Lehmann's bounds on two ¹A′ levels of LiHeH⁴⁺ (isosceles triangle with apex angle 120°, R = 2 bohr)

Two electrons move in the continuum around fixed nuclei: Li and H are each a distance R from He, at an angle of 120°, where R = 2. In atomic units Ĥ = h₁ + h₂ + 1/r₁₂, with h = −∇²/2 − 3/r_Li − 2/r_He − 1/r_H. Energies omit the nuclear repulsion, 2/2 + 6/2 + 3/3.464 ≈ 4.866. The point group is Cs, with Li at (1.20, 0, 0), He at (−0.74, −0.48, 0) and H at (−2.13, 0.96, 0). In the sector ¹A′ (totally symmetric), the levels are E₀ ≤ E₁ ≤ …, with each multiplet counted once. Enclose the lowest few together.

Energy bounds are rounded outwards (lower ones and ρ down, upper ones up), and certified gaps are rounded up. The height above E₀ and its percentage come from the printed bounds.

The states of h below −0.88 are counted by the eigenvalues above 1 of its Birman–Schwinger kernel. Expanding that in 1950 Sturmians, with a bound on the rest, shows that eigenvalue number 28 is at most 0.986, so there are only 27: 18×a′ + 9×a″. Gaussian orbitals |i⟩ approximate those, and 10×a′ + 4×a″ more allow for correlation. Bounds on their residuals prove h ≥ Σ eᵢ|i⟩⟨i| − 0.88(1 − P), where P projects on all 41. These are the main ones used below, with their radius about the centre of charge, their mean inverse distance from each kind of centre (which shows where they sit) and their e:

orbital | √⟨r²⟩ | ⟨1/r_Li⟩ | ⟨1/r_He⟩ | ⟨1/r_H⟩ | e
1a′ | 1.30 | 2.98 | 0.51 | 0.29 | −5.804
2a′ | 1.14 | 0.57 | 2.00 | 0.50 | −4.013
3a′ | 1.85 | 0.59 | 0.63 | 0.63 | −2.475
4a′ | 1.7 | 0.79 | 0.76 | 0.53 | −2.331
5a′ | 2.2 | 0.61 | 0.65 | 0.66 | −2.154
6a′ | 2.4 | 0.79 | 0.39 | 0.32 | −2.033

Without repulsion a configuration has its bare energy, the sum of its e. A state with an electron outside P is only known to lie above −5.804 − 0.88 = −6.684, a ceiling on every bound from these orbitals. Bazley's projection restores part of the repulsion: by Cauchy–Schwarz, 1/r₁₂ is at least the operator that is (Q r₁₂ Q)⁻¹ on a set Q of configurations and 0 elsewhere, so that replacement lowers every level.

Alone in Q, a configuration is lifted by 1/⟨r₁₂⟩, which is less than its true ⟨1/r₁₂⟩, while the others stay at their bare energies. The lowest few are:

sector | configuration | bare | ⟨r₁₂⟩ | bare + 1/⟨r₁₂⟩ | ⟨1/r₁₂⟩
¹A′ | (1a′)² | −5.804 − 5.804 = −11.608 | 0.7397 | −10.26 | 1.86
¹A′ | 1a′ 2a′ | −5.804 − 4.013 = −9.817 | 2.003 | −9.32 | 0.588
¹A′ | 1a′ 3a′ | −5.804 − 2.475 = −8.279 | 2.173 | −7.82 | 0.613
¹A′ | 1a′ 4a′ | −5.804 − 2.331 = −8.135 | 1.942 | −7.62 | 0.788
¹A′ | (2a′)² | −4.013 − 4.013 = −8.026 | 1.097 | −7.11 | 1.25
¹A′ | 1a′ 5a′ | −5.804 − 2.154 = −7.958 | 2.360 | −7.53 | 0.615
¹A′ | 1a′ 6a′ | −5.804 − 2.033 = −7.837 | 1.845 | −7.29 | 0.771

That projection supplies a ρ ≤ Eₙ. Take the lowest n Ritz functions ψ of K correlated Gaussians, with upper bounds λ and residuals r = (Ĥ − λ)ψ. If their matrix of (Ĥ − x)(Ĥ − ρ) has k negative eigenvalues, then at least k levels lie between x and ρ, so Eₙ₋ₖ > x. That is Lehmann's bound. Even with half its kinetic energy, h is certified to stay above −11.9. So with T the electrons' kinetic energy and any s > 0, Ĥ + c ≥ (T + s)/2 for c = 23.8 + s/2. Dividing the product by Ĥ + c gives a weighted bound, in which (ρ + c)μ takes the place of ‖r‖² when x is near λ, for a certified μ ≥ 2⟨r|(T + s)⁻¹|r⟩. For comparison, "one by one" estimates the gap from applying that to single functions from the top down, each taking as its ρ the better of the result for the level above and Bazley's bound on it.

¹A′ has 28·29/2 (a′⊗a′) + 13·14/2 (a″⊗a″) = 497 configurations. With Q made from the lowest orbitals:

orbitals | size of Q | E₀ ≥ | E₁ ≥ | E₂ ≥
1 | 1 | −10.257 | −9.817 | −8.279
2 | 3 | −10.248 | −9.299 | −8.279
3 | 6 | −10.247 | −9.297 | −8.135
4 | 7 | −10.246 | −9.297 | −8.135
6 | 16 | −10.225 | −9.278 | −7.842
9 | 31 | −10.204 | −9.274 | −7.841
13 | 61 | −10.197 | −9.270 | −7.834
27 | 216 | −10.187 | −9.267 | −7.832
34 | 342 | −10.145 | −9.254 | −7.827
41 | 497 | −10.061 | −9.244 | −7.824

Take n = 2, ρ = −7.824, s = 5 and c = 26.3. In brackets is each Ritz value's gap to its weighted lower bound, with both rounded outwards:

K | λ₀ | λ₁ | seconds
8 | −9.852 (1.293) | −9.131 (1.781) | 0.4
16 | −9.914 (0.223) | −9.195 (0.431) | 0.8
32 | −9.925 (0.038) | −9.209 (0.104) | 1.5
64 | −9.9267 (0.0051) | −9.213 (0.012) | 4.6
128 | −9.92696 (0.00048) | −9.2136 (0.0013) | 14
256 | −9.926986 (0.000059) | −9.21363 (0.00016) | 50

At K = 256, the certified gaps compare with the estimates from the matrix's diagonal alone:

level | ‖r‖²/(ρ − λ) | unweighted gap | μ(ρ + c)/(ρ − λ) | weighted gap | one by one
E₀ | 0.464/2.102986 ≈ 0.22 | 0.23 | 6.57×10⁻⁶·18.476/2.102986 ≈ 5.8×10⁻⁵ | 0.000059 | 0.00016
E₁ | 0.502/1.38963 ≈ 0.36 | 0.37 | 1.14×10⁻⁵·18.476/1.38963 ≈ 0.00015 | 0.00016 | 0.00015

level | leading configurations (uncertified) | best enclosure | height above E₀
E₀ | (1a′)² 92%, 1a′ 2a′ 5% | [−9.927045, −9.926986] | —
E₁ | 1a′ 2a′ 93%, (1a′)² 5% | [−9.21379, −9.21363] | [0.713196, 0.713415] (±0.015%)